Free energy of a lattice gas with plaquette interactions

Each site of the infinite square lattice is empty (0) or occupied (1). Every 2×2 block has Boltzmann weight 2 with no particle, one particle or three particles; 1 with just an adjacent pair or four particles; and is otherwise forbidden. Bound κ = lim Z^(1/N), where Z sums these weights on a rectangle of N sites with free boundaries. The free energy per site is −kT ln κ.

Bounds are rounded outwards (lower ones down, upper ones up). Gaps and percentages come from the printed numbers.

Let λₙ and μₙ be the growth factors of Z per row on an open strip and on a cylinder, with rows of n sites. Building Z column by column instead uses a matrix S that is symmetric, because the weights are mirror symmetric. Rayleigh's principle for S, with half of a strip as trial vector, gives κ^(n−m) ≥ λₙ/λₘ for odd m < n, and tr Sⁿ gives κⁿ ≤ μₙ for even n (Calkin–Wilf).

Each growth factor is the top eigenvalue of a transfer matrix T. Rows equivalent under spatial symmetry form one class. Entry (i, j) sums the weights of all rows of class j that can follow one of class i. Rows that are forbidden, or that nothing can follow, are left out.

Strip of 1, on 0, 1: T = [1 1; 1 1], so λ₁ = 2.
Strip of 2, on 00, 01, 11: T = [2 4 1; 2 1 2; 1 4 1] has the characteristic factor x³ − 4x² − 12x + 7, so λ₂ ≈ 5.8475.
Cylinder of 2, joined both ways round, on 00, 01, 11: T = [4 8 1; 4 1 4; 1 8 1] has the characteristic factor x³ − 6x² − 56x + 93, so μ₂ ≈ 10.492.
Strip of 3, on 000, 001, 010, 011, 101, 111: T = [4 8 4 4 4 1; 4 6 0 4 2 2; 4 0 1 4 0 4; 2 4 2 5 0 2; 4 4 0 0 1 4; 1 4 4 4 4 1] maps (17, 13, 9, 10, 10, 11) to (299, 228, 161, 176, 174, 196), so 174/10 ≤ λ₃ ≤ 161/9. Numerically, λ₃ ≈ 17.606.
Cylinder of 3, on 000, 001, 011, 111: T = [8 24 12 1; 8 2 8 4; 4 8 1 4; 1 12 12 1] maps (37, 20, 15, 18) to (974, 528, 395, 475), so 974/37 ≤ μ₃ ≤ 528/20. Numerically, μ₃ ≈ 26.357.
Strip of 4, on 0000, 0001, 0010, 0011, 0101, 0110, 0111, 1001, 1011, 1111: T = [8 16 16 8 16 4 4 8 8 1; 8 12 8 12 4 0 4 4 10 2; 8 8 2 4 2 4 10 0 4 4; 4 12 4 2 4 8 8 8 2 2; 8 4 2 4 1 0 4 0 2 8; 4 0 8 16 0 1 4 0 0 4; 2 4 10 8 4 2 5 0 8 2; 8 8 0 16 0 0 0 2 8 4; 4 10 4 2 2 0 8 4 1 4; 1 4 8 4 16 4 4 4 8 1] maps (17, 13, 9, 10, 7, 7, 8, 10, 8, 9) to (893, 682, 488, 542, 373, 375, 420, 520, 416, 466), so 466/9 ≤ λ₄ ≤ 488/9. Numerically, λ₄ ≈ 52.876.
Cylinder of 4, on 0000, 0001, 0011, 0101, 0111, 1111: T = [16 64 32 32 16 1; 16 20 16 4 24 4; 8 16 34 0 8 4; 16 8 0 1 8 16; 4 24 8 4 17 4; 1 16 16 32 16 1] maps (58, 32, 25, 21, 21, 24) to (4808, 2652, 2090, 1757, 1737, 2002), so 1737/21 ≤ μ₄ ≤ 1757/21. Numerically, μ₄ ≈ 83.075.

Each eigenvalue lies between a Rayleigh quotient and the largest ratio (Tv)ᵢ/vᵢ of a positive vector (Collatz–Wielandt), and what follows uses those enclosures unrounded, or the exact values. The table skips some odd n, takes the best m, and gives the least gap so far in ln κ over the estimated entropy, Δ ≈ 0.523 per site.
n | m | κ ≥ | κ ≤ | gap/Δ | time
2 | 1 | 2.9237 | 3.2393 | 20% | <0.01 s
3 | 1 | 2.9669 | – | 17% | <0.01 s
4 | 3 | 3.0032 | 3.0191 | 1.0% | <0.01 s
5 | 3 | 3.0059 | – | 0.84% | <0.01 s
6 | 5 | 3.0071 | 3.0084 | 0.083% | <0.01 s
8 | 7 | 3.00751 | 3.00763 | 0.0076% | <0.01 s
10 | 9 | 3.007553 | 3.007566 | 0.00083% | 0.01 s
12 | 11 | 3.0075585 | 3.0075598 | 8.3×10⁻⁵% | 0.04 s
14 | 13 | 3.00755909 | 3.00755923 | 8.9×10⁻⁶% | 0.2 s
16 | 15 | 3.007559159 | 3.007559174 | 9.5×10⁻⁷% | 0.6 s

Parity matters here: λ₃/λ₂ = 3.0109 exceeds κ and μ₃^(1/3) = 2.976 is below κ. In ln κ, the row n = 4 lies 0.28% of Δ below the best lower bound and 0.73% above the best upper one, whereas the naive λ₄^(1/4) = 2.697 lies 21% below the lower.

Altogether 1.1011288391 ≤ ln κ ≤ 1.1011288442. Averaging each interaction independently, like Pauling, gives κ ≈ 2 × 23/16 = 2.8750, whose logarithm lies 8.6% of Δ below the lower bound.